Stability against breakup of charges (+2, +2, −2, −1, −1) of masses (∞, 10, 5, 3, 1)

Five point charges move in continuous three-dimensional space, with H = Σ pᵢ²/2mᵢ + Σᵢ<ⱼ qᵢqⱼ/rᵢⱼ and ħ = 1. Particles 1 to 5 have charges +2, +2, −2, −1, −1 and masses ∞, 10, 5, 3, 1. E is the bottom of the spectrum. Labels such as 13 name groups of particles. Is there a bound state, and by how much?

All bounds are rounded outwards (lower ones down, upper ones up), with T rounded up. Percentages come from the printed numbers and, except the first trial function's, are rounded down.

By the HVZ theorem the continuum starts at the lowest breakup into two fragments. A trial energy proves binding only against lower bounds on those. A fragment with no attraction counts as 0, and a pair with attraction −g/r and ν = 1/mᵢ + 1/mⱼ has −g²/(2ν). Triples are bounded below by a verified local energy (Barta) or by their pairs, and quadruples by a splitting into triples. Upper bounds come from Gaussians or from their own breakups. Rounded outwards:
13: g = 4, ν = 0.2, energy −40
14: g = 2, ν = 1/3, energy −6
15: g = 2, ν = 1, energy −2
23: g = 4, ν = 0.3, energy [−26.667, −26.666]
24: g = 2, ν = 13/30, energy [−4.616, −4.615]
25: g = 2, ν = 1.1, energy [−1.819, −1.818]
123: [−40.070, −40.000], not shown to be below its pair 13
124: [−6.011, −6.000], not shown to be below its pair 14
125: [−2.004, −2.000], not shown to be below its pair 15
134: [−40.061, −40.000], not shown to be below its pair 13
135: [−40.070, −40.000], not shown to be below its pair 13
145: [−6.578, −6.561], at least 9.3% below its pair 14
234: [−26.712, −26.666], not shown to be below its pair 23
235: [−26.711, −26.666], not shown to be below its pair 23
245: [−5.155, −5.142], at least 11% below its pair 24
1234: [−46.689, −44.623]
1235: [−42.524, −41.818]
1245: [−7.888, −7.818]
1345: [−40.067, −40.000]
2345: [−26.710, −26.666]

The breakups are:
fragments | their charges | energy
245 + 13 | 0, 0 | [−45.155, −45.142]
1234 + 5 | +1, −1 | [−46.689, −44.623]
135 + 24 | −1, +1 | [−44.686, −44.615]
134 + 25 | −1, +1 | [−41.880, −41.818]
1235 + 4 | +1, −1 | [−42.524, −41.818]
123 + 45 | +2, −2 | [−40.070, −40.000]
1345 + 2 | −2, +2 | [−40.067, −40.000]
145 + 23 | 0, 0 | [−33.245, −33.227]
235 + 14 | −1, +1 | [−32.711, −32.666]
234 + 15 | −1, +1 | [−28.712, −28.666]
2345 + 1 | −2, +2 | [−26.710, −26.666]
1245 + 3 | +2, −2 | [−7.888, −7.818]
124 + 35 | +3, −3 | [−6.011, −6.000]
125 + 34 | +3, −3 | [−2.004, −2.000]
345 + 12 | −4, +4 | 0
The threshold is in [−46.689, −45.142]. If the lowest breakup has oppositely charged fragments, their 1/r tail binds them. So it's enough to get below the breakups whose fragments aren't oppositely charged, which lie at or above −45.155 (245 + 13).

A first trial function is exp(−Σ aᵢⱼrᵢⱼ²), with a₁₃ = 110, a₁₄ = 0.12, a₁₅ = 0.039, a₂₃ = 0.34, a₂₄ = 5.9, a₂₅ = 0.23 and the rest zero. Its kinetic energy is (3/2)Σaν ≈ (3/2)(110 × 0.2 + 0.12 × 1/3 + 0.039 × 1 + 0.34 × 0.3 + 5.9 × 13/30 + 0.23 × 1.1) ≈ 37.5. Each ⟨1/r⟩ is √(8/(πΩ)), where Ω is the pair's resistance in a network of conductances aᵢⱼ: Ω₁₂ = 2.041, Ω₁₃ = 0.009082, Ω₁₄ = 2.127, Ω₁₅ = 5.210, Ω₂₃ = 2.038, Ω₂₄ = 0.1669, Ω₂₅ = 3.760, Ω₃₄ = 2.124, Ω₃₅ = 5.208, Ω₄₅ = 3.916. The potential energy is 4 × 1.117 − 4 × 16.74 − 2 × 1.094 − 2 × 0.6991 − 4 × 1.118 − 2 × 3.906 − 2 × 0.8230 + 2 × 1.095 + 2 × 0.6993 + 0.8064 ≈ −75.6. The total, about −38.1, is 18% short of −46.689.

Sums of such Gaussians, with every aᵢⱼ locally optimized as a random search adds terms, under a growing cap on their widths, give in ball arithmetic the upper bounds U. Margins are relative, and rounded down.
Gaussians | U | margin below −46.689 | below −45.142 (no proof) | seconds
1 | −38.2 | −18.2% | −15.4% | 0.07
4 | −44.5 | −4.69% | −1.43% | 0.4
12 | −45.0 | −3.62% | −0.315% | 1.1
35 | −45.129 | −3.35% | −0.0288% | 2.2
100 | −45.141 | −3.32% | −0.00222% | 5.8
300 | −45.193 | −3.21% | 0.112% | 29

U first passes −45.155 with 300 Gaussians, so the system is bound. But U doesn't get below −46.689, so no least binding energy is proved. A separate splitting of H into triples gives E ≥ −48.63, so the binding energy is at most 3.49.

In the last trial state (⟨1/r⟩ is rounded so as to raise the energy, and ⟨r⟩ is uncertified):
pairs | qᵢqⱼ | ⟨1/r⟩ | ⟨r⟩ | ⟨r⟩ of the pair alone
12 | +4 | 2.8270 | 0.589 | –
13 | −4 | 19.644 | 0.0771 | 0.0750
14 | −2 | 2.4730 | 0.652 | 0.250
15 | −2 | 0.96509 | 1.49 | 0.750
23 | −4 | 3.1568 | 0.590 | 0.113
24 | −2 | 4.5507 | 0.329 | 0.325
25 | −2 | 1.1005 | 1.39 | 0.825
34 | +2 | 2.3896 | 0.657 | –
35 | +2 | 0.96094 | 1.49 | –
45 | +1 | 0.99844 | 1.44 | –
Its potential energy is thus V ≤ −90.374, and its kinetic energy is found to be T ≤ 16.097/m₂ + 196.76/m₃ + 10.804/m₄ + 0.62424/m₅. For other masses the same state, best dilated, gives E ≤ −V²/(4T). That proves binding if it's below each breakup whose fragments don't have opposite charges, since a 1/r tail binds any that do. For a fragment of three or more, lighter particles keep the lower bound, and ones f times as heavy at worst multiply it by f. For example:
change | T | E ≤ | those breakups ≥ | verdict
m₂ × 0.97 | 45.238 | −45.13 | −45.16 (13 + 245) | undecided
m₂ × 1.03 | 45.141 | −45.23 | −45.31 (13 + 245) | undecided
m₃ × 0.97 | 46.405 | −44.00 | −43.96 (13 + 245) | bound
m₃ × 1.03 | 44.042 | −46.36 | −46.36 (13 + 245) | undecided
m₄ × 0.97 | 45.299 | −45.07 | −45.16 (13 + 245) | undecided
m₄ × 1.03 | 45.083 | −45.29 | −45.31 (13 + 245) | undecided
m₅ × 0.97 | 45.207 | −45.16 | −45.16 (13 + 245) | undecided
m₅ × 1.03 | 45.170 | −45.20 | −45.31 (13 + 245) | undecided